A ground-state bootstrap for a spin-½ chain with XXZ, ZXX, X and Z terms

Each site n ∈ ℤ has a spin ½, with Pauli matrices Xₙ, Yₙ, Zₙ, and

H = Σₙ [XₙXₙ₊₁Zₙ₊₂ + ZₙXₙ₊₁Xₙ₊₂ − 0.25 Xₙ + 0.75 Zₙ].

Without a trial state, bound ⟨Xₙ⟩ and the energy per site, e, in every translation-invariant ground state.

Bounds are rounded outwards (lower ones down, upper ones up). Widths and percentages come from the printed bounds.

A ground state is stationary and no local operator A can lower its energy, so ⟨[H, A]⟩ = 0 and ⟨A†[H, A]⟩ ≥ 0. Here

[H, Xₙ] = 2i(0.75Yₙ + Xₙ₋₂Xₙ₋₁Yₙ + YₙXₙ₊₁Xₙ₊₂),
[H, Yₙ] = 2i(−0.75Xₙ − 0.25Zₙ − Xₙ₋₂Xₙ₋₁Xₙ + Zₙ₋₂Xₙ₋₁Zₙ + Xₙ₋₁ZₙZₙ₊₁ + Zₙ₋₁ZₙXₙ₊₁ − XₙXₙ₊₁Xₙ₊₂ + ZₙXₙ₊₁Zₙ₊₂),
[H, Zₙ] = 2i(0.25Yₙ − Zₙ₋₂Xₙ₋₁Yₙ − Xₙ₋₁YₙZₙ₊₁ − Zₙ₋₁YₙXₙ₊₁ − YₙXₙ₊₁Zₙ₊₂).

A semidefinite program over locally translation-invariant density matrices on four spins gives only ⟨Xₙ⟩ ≥ −1. Each line adds one equation, or the real part of one inequality, rescaled and with its strings translated to the origin. It was picked for its gain and brevity, from up to 12 violated ones tried at that step. Its value at the previous optimum and the program's new bound follow. Any last steps that gained almost nothing are left out.
- A = Y₁: ⟨3X₁ + Z₁ + 8X₁X₂X₃ − 4X₁Z₂Z₃ − 8Z₁X₂Z₃ − 4Z₁Z₂X₃⟩ = 0 (was −11.00), and now ⟨Xₙ⟩ ≥ −0.782.
- A = X₁X₂ − iY₁X₂: ⟨X₁ − 12Z₁ − 16X₁X₂ − 6Z₁Z₂ − 16X₁X₂Z₃ − 24Z₁X₂X₃ − 8Z₁Z₂X₃X₄⟩ ≥ 6 (was −36.55), and now ⟨Xₙ⟩ ≥ −0.757.
- A = 2X₁ + iY₁X₂ + iY₁Z₂: ⟨17X₁ − 5Z₁ − 18X₁X₂Z₃ − 2X₁Z₂Z₃ − 18Z₁X₂X₃ − 2Z₁Z₂X₃ + 8X₁X₂X₄ + 8X₁X₂Z₄⟩ ≥ 0 (was −2.71), and now ⟨Xₙ⟩ ≥ −0.754.

Starting afresh from ⟨Xₙ⟩ ≤ 1:
- A = Y₁: ⟨3X₁ + Z₁ + 8X₁X₂X₃ − 4X₁Z₂Z₃ − 8Z₁X₂Z₃ − 4Z₁Z₂X₃⟩ = 0 (was 11.00), and now ⟨Xₙ⟩ ≤ 0.782.

Starting afresh from e ≤ 1.694:
- A = 2X₁Y₂ − iY₁Y₂: ⟨3X₁ − 15Z₁ − 8X₁X₂ + 2Z₁X₂ − 6Z₁Z₂ − 36X₁X₂Z₃ − 20Z₁X₂X₃ − 8Z₁X₂X₃Z₄ − 8Z₁Z₂X₃X₄⟩ ≥ 6 (was −53.74), and now e ≤ 0.329.
- A = Y₂ − 2Z₁Y₂: ⟨9X₁ − 15Z₁ + 16X₁X₂ − 4Z₁X₂ + 12Z₁Z₂ − 28X₁X₂Z₃ − 60Z₁X₂X₃ + 16Z₁X₂X₃Z₄ + 16Z₁Z₂X₃X₄⟩ ≥ 0 (was −45.31), and now e ≤ 0.121.
- A = Y₁ + iX₁Z₂ − 2iZ₁X₂: ⟨5X₁ − 28Z₁ − 20X₁X₂Z₃ + 4Y₁Y₂Z₃ − 32Z₁X₂X₃ + 4Z₁Y₂Y₃ − 16Z₁Z₂Z₃ − 4X₁X₂Z₄ − 8Z₁X₂X₄⟩ ≥ 0 (was −17.53), and now e ≤ 0.068.

The state may be averaged over complex conjugation and over the Pauli strings that commute with H, which settles many equations. With the remaining ones that fit the window (for single strings A within it), and the inequalities of all A on k adjacent spins, the bounds are as follows. Widths are those of e, relative to the estimate |e| ≈ 1.54895 from the trial state below.

spins | k | equations | ⟨Xₙ⟩ | e | width / |e| | time
3 | 1 | 1 | −0.762 to 0.789 | −2.089 to 0.067 | 139% | 0.05 s
4 | 2 | 5 | −0.741 to 0.776 | −1.694 to −0.128 | 101% | 0.09 s
5 | 3 | 22 | −0.641 to 0.720 | −1.5644 to −0.569 | 64% | 1 s
6 | 3 | 94 | −0.609 to 0.705 | −1.556 to −0.613 | 61% | 18 s

A matrix-product state of bond dimension 32 has ⟨Xₙ⟩ = 0.7006 and proves e ≤ −1.54895. On five spins:

conditions | ⟨Xₙ⟩
equations only | −0.748 to 0.748
equations, k = 1 | −0.710 to 0.741
equations, k = 2 | −0.700 to 0.735
equations, k = 3 | −0.641 to 0.720
e ≤ −1.54895 only | 0.576 to 0.776
equations, k = 3, e ≤ −1.54895 | 0.631 to 0.714

The interval from commutators, of width 1.361, is 6.8 times wider than the one from the trial energy, of width 0.200. On five spins positivity alone gives e ≥ −1.5647, and commutators raise that to −1.5644, closing about 2% of its gap to −1.54895. Without a trial state, the best bounds are −0.609 ≤ ⟨Xₙ⟩ ≤ 0.705 and −1.556 ≤ e ≤ −0.613. They come from the first table's row for six spins. The programs' certificates are not printed.